Frustrated O(6) quantum rotors on the pyrochlore lattice

Each site of the infinite pyrochlore lattice (corner-sharing tetrahedra) has a unit vector n with 6 components, whose squared angular momentum L² has levels l(l + 4). A site has 6 neighbours.
H = ½ Σ L_i² + 3 Σ_⟨ij⟩ n_i·n_j.
Bound the ground-state energy per site, e.

Bounds are rounded outwards (lower ones down, upper ones up). Gaps come from the printed bounds.

Write the coupling as −9n·γn, where the matrix γ has −1/6 on bonds. Since (Σ n)² ≥ 0 on each tetrahedron, −1 ≤ γ ≤ 1/3, and dropping L² gives e ≥ −3. Next give each bond the share |γ_ij| of its ends' kinetic energy. Its ground state is rotation invariant, and there it is |γ_ij| times the pendulum L² − 18 cos θ, with cos θ = −n_i·n_j, which is tridiagonal on the zonal harmonics C_l, since cos θ C_l = ((l + 4)C_(l+1) + l C_(l−1))/(2l + 4). Its off-diagonal entries are negative, so putting any positive numbers in place of the C_l bounds it by the least ratio of a row's value to its C_l. Successive ratios C_l/C_(l−1) = 0.386, 0.279, 0.209, 0.162, 0.16, 1, 1, … give at least −6.96. The shares add up to ½ per site, so e ≥ −3.480.

Completing a square gives L_i² ≥ div F_i − F_i² for any tangent field F_i. For a matrix B = b(γ), let F_i be the part of (Bn)_i tangent to the sphere, and s = n_i·(Bn)_i. Then L_i² ≥ 5(B_ii − s) + s² − (Bn)_i², and s² − 5s ≥ −25/4. What is left of H is a quadratic form in unit vectors, which its extreme eigenvalue bounds, so
e ≥ (5/2) tr b − 25/8 − ½ max(b² + 18γ),
with the trace taken per site and the maximum over −1 ≤ γ ≤ 1/3. Closed walks give tr γ² = 6/6² = 1/6, tr γ³ = −12/6³ = −1/18, tr γ⁴ = 78/6⁴, tr γ⁵ = −300/6⁵ and tr γ⁶ = 1512/6⁶, while tr γ = 0.
b = 2.93 − 2.41γ has tr b = 2.93 and b² + 18γ = 8.5849 + 3.8774γ + 5.8081γ² ≤ 10.523, so e ≥ −1.062.
b = 3.06 − 3.02γ − 0.94γ² has tr b ≈ 2.90333 and b² + 18γ = 9.3636 − 0.4824γ + 3.3676γ² + 5.6776γ³ + 0.8836γ⁴ ≤ 9.799, so e ≥ −0.767.
b = 3.09 − 3γ − 1.37γ² − 0.54γ³ has tr b ≈ 2.89167 and b² + 18γ = 9.5481 − 0.54γ + 0.5334γ² + 4.8828γ³ + 5.1169γ⁴ + 1.4796γ⁵ + 0.2916γ⁶ ≤ 9.678, so e ≥ −0.735.
The spherical model's b = √(9.57 − 18γ) has tr b ≥ 2.8773 by Gauss quadrature, so e ≥ −0.717.

From above, independent rotors with |ψ|² = exp(κ cos θ), about axes that sum to zero on each tetrahedron, have ⟨cos θ⟩ = m(κ) = I₃(κ)/I₂(κ) and energy (5/8)κm − 3m². No κ that was tried goes below 0. Let |ψ|² be the distribution of the directions of Gaussian vectors, each component with covariance R = (6 + 5 − 18γ)^(−1/2). Their correlation ρ ≤ −0.11439 across bonds gives ⟨n_i·n_j⟩ = (75π/256)ρ ₂F₁(½, ½; 4; ρ²) ≤ −0.10536. The kinetic energy is ⅛ of the Fisher information under rotations, which forgetting the lengths can't raise. So it is at most (15/4)(R_ii (R⁻¹)_ii − 1) ≤ 0.39821, and e ≤ 0.39821 − 9 × 0.10536 ≤ −0.550.

The table collects the lower bounds, by the degree of b. Gaps to −0.550 are relative to the best trial state's |e|, 0.550.
method | e ≥ | gap | seconds
single bonds | −3.480 | 533% | –
degree 1 | −1.062 | 93% | 0.006
degree 2 | −0.767 | 39% | 0.009
degree 3 | −0.735 | 34% | 0.01
degree 5 | −0.718 | 31% | 0.03
degree 8 | −0.717 | 30% | 0.08
square root | −0.717 | 30% | 0.1
So −0.717 ≤ e ≤ −0.550. Second-order perturbation theory gives −(3 × 9)/30 ≈ −0.900, below the proved floor.

With the coupling scaled, and the better lower bound's gap relative to the size of the upper bound:
factor | e ≥ (bonds) | e ≥ (square root) | e ≤ | state | gap
1/8 | −0.0832 | −0.0160 | −0.0113 | Gaussian | 42%
1/4 | −0.3195 | −0.0601 | −0.0435 | Gaussian | 38%
1/2 | −1.130 | −0.216 | −0.160 | Gaussian | 35%
2 | −9.40 | −2.15 | −1.71 | Gaussian | 26%
4 | −23.04 | −5.82 | −4.83 | Gaussian | 20%
16 | −116.07 | −33.61 | −27.22 | Gaussian | 23%